The first gap of a non-separable two-dimensional optical lattice, without searching the zone

An atom in the infinite continuum has H = −(∂x² + ∂y²) + V, of period 2π in each coordinate, with

V = −C₁ − 0.8 C₂ + 0.1 C₃ + 0.4 C₄ + 0.1 C₅
C₁ = cos x
C₂ = cos y
C₃ = cos 2x
C₄ = cos x cos y
C₅ = cos x cos 2y

All quantities are dimensionless, and Eₙ(k) is the nth Bloch level. Bound Δ = min E₂(k) − max E₁(k).

Bounds are rounded outwards (lower ones down, upper ones up). Percentages and bounds on Δ come from the printed numbers.

First compare with separable potentials. For factors in [−1, 1], a product falls short of 1 by at most the sum of their shortfalls, and is at most the mean of their squares. Both bounds are exact at the origin:

−1 + cos x + cos y ≤ C₄ ≤ 1/2 + (1/4) cos 2x + (1/4) cos 2y
−1 + cos x + cos 2y ≤ C₅ ≤ 1/2 + (1/4) cos 2x + (1/4) cos 4y
V ≥ V₋ = −0.5 − 0.5 cos x + 0.1 cos 2x − 0.4 cos y + 0.1 cos 2y
V ≤ V₊ = 0.25 − cos x + 0.225 cos 2x − 0.8 cos y + 0.1 cos 2y + 0.025 cos 4y

Their bands are sums of one-dimensional bands, whose edges are periodic or antiperiodic levels. Leaving out the constants:

axis | V₋: band 1 starts above | V₋: band 2 starts above | V₊: band 1 ends below
x | −0.108 | 0.449 | −0.308
y | −0.072 | 0.415 | −0.200

So E₁ ≤ 0.25 − 0.308 − 0.2 = −0.258 and, exciting along y, E₂ ≥ −0.5 − 0.108 + 0.415 = −0.193. That proves Δ ≥ 0.065.

Next put walls at x, y = ±π. Every Bloch state is allowed by free (Neumann) walls, and every state within hard (Dirichlet) walls obeys any Bloch condition. So at all k, E₂ is at least the second free level N₂, and E₁ at most the first hard level D₁. The box's states separate by parity. Term by term V ≥ −(1×1 + 0.8×1 + 0.1×1 + 0.4×1 + 0.1×1) = −2.4, and subdividing the cell proves V ≥ v = −1.21.

The factor cosⁿ(x/2) vanishes on the walls, and has ⟨−∂x²⟩ = n²/(8n − 4) and ⟨cos hx⟩ = n!²/[(n − h)!(n + h)!]. The product with n = 2 and 1 has kinetic energy 1/3 + 1/4, and ⟨C₁⟩ = 2/3, ⟨C₂⟩ = 1/2, ⟨C₃⟩ = 1/6, ⟨C₄⟩ = 1/3 and ⟨C₅⟩ = 0. So D₁ ≤ −0.333, which with the bound from V₋ gives Δ ≥ 0.14.

N₂ is the least of the second all-even free level and the other parities' lowest ones. To see how one is bounded, take the lowest that is odd only in y.

function | kinetic energy t | mean square
f₁ = sin(y/2) | 0.25 | 1/2
f₂ = cos x sin(y/2) | 1.25 | 1/4
f₃ = sin(3y/2) | 2.25 | 1/2
f₄ = cos x sin(3y/2) | 3.25 | 1/4
f₅ = cos 2x sin(y/2) | 4.25 | 1/4
f₆ = cos 2x sin(3y/2) | 6.25 | 1/4
f₇ = sin(5y/2) | 6.25 | 1/2
f₈ = cos x sin(5y/2) | 7.25 | 1/4
f₉ = cos 3x sin(y/2) | 9.25 | 1/4
f₁₀ = cos 2x sin(5y/2) | 10.25 | 1/4

C₁f₁ = f₂
C₂f₁ = −(1/2) f₁ + (1/2) f₃
C₃f₁ = f₅
C₄f₁ = −(1/2) f₂ + (1/2) f₄
C₅f₁ = −(1/2) f₄ + (1/2) f₈
Vf₁ = 0.4 f₁ − 1.2 f₂ − 0.4 f₃ + 0.15 f₄ + 0.1 f₅ + 0.05 f₈
C₁f₂ = (1/2) f₁ + (1/2) f₅
C₂f₂ = −(1/2) f₂ + (1/2) f₄
C₃f₂ = (1/2) f₂ + (1/2) f₉
C₄f₂ = −(1/4) f₁ + (1/4) f₃ − (1/4) f₅ + (1/4) f₆
C₅f₂ = −(1/4) f₃ − (1/4) f₆ + (1/4) f₇ + (1/4) f₁₀
Vf₂ = −0.6 f₁ + 0.45 f₂ + 0.075 f₃ − 0.4 f₄ − 0.6 f₅ + 0.075 f₆ + 0.025 f₇ + 0.05 f₉ + 0.025 f₁₀

Orthogonal to f₁ and f₂, H ≥ t + v ≥ 2.25 − 1.21 = 1.04. So E = 0.06 is a lower bound if the Schur complement of H − E on f₁ and f₂ is nonnegative. Each other function lowers that by at most the product of its couplings over t + v − E, which leaves 1/2 × [[a, b], [b, c]], with
a = 0.59 − 0.16/0.98 − 0.01125/1.98 − 0.005/2.98 − 0.00125/5.98 ≥ 0.419
c = 0.82 − 0.005625/0.98 − 0.08/1.98 − 0.18/2.98 − 0.0034375/4.98 − 0.00125/7.98 − 0.0003125/8.98 ≥ 0.712
|b| = |−0.6 + 0.03/0.98 + 0.03/1.98 + 0.03/2.98| ≤ 0.545
As a > 0 and ac ≥ b², this level is at least 0.06. That is above the −0.193 from V₋.

In large bases of sines and cosines, Ritz's method and a Schur complement, with V ≥ −1.21 on the omitted functions, give:

walls | first function | its energy | lowest level | second level
free | 1 | 0 | [−0.510, −0.509] | [0.722, 0.723]
free | sin(y/2) | 0.65 | [0.11056, 0.11057] | –
free | sin(x/2) | 0.75 | [0.254, 0.255] | –
free | sin(x/2) sin(y/2) | 1.5 | [1.132, 1.133] | –
hard | cos(x/2) cos(y/2) | −0.3 | [−0.37771, −0.37770] | –

So N₂ ≥ 0.11056, from the sin(y/2) level, D₁ ≤ −0.37770, and Δ ≥ 0.48826. Conversely, E₂ ≤ 0.11057 at k = (0, 1/2) and E₁ ≥ −0.37771 at (1/2, 1/2), so Δ ≤ 0.48828. Reflected in the walls, a box's states are Bloch states, and here the walls lose nothing within the precision. Smaller bases, with at least one function for each level, fall short of that upper bound on Δ as follows.

kinetic energy up to | free functions | N₂ ≥ | D₁ ≤ | Δ ≥ | relative shortfall | time
1 | 6 | −0.60 | −0.29 | −0.31 | 163% | 11 ms
2.5 | 13 | 0.092 | −0.377 | 0.469 | 3.9% | 22 ms
5 | 22 | 0.11045 | −0.37747 | 0.48792 | 0.074% | 11 ms
10 | 39 | 0.11055 | −0.37769 | 0.48824 | 0.0082% | 10 ms

Moving one pair of walls to 0 and 2π gives N₂ ≥ −0.46 and D₁ ≤ 0.294 for x; N₂ ≥ −0.434 and D₁ ≤ 0.137 for y. Each of these fails to separate the bands.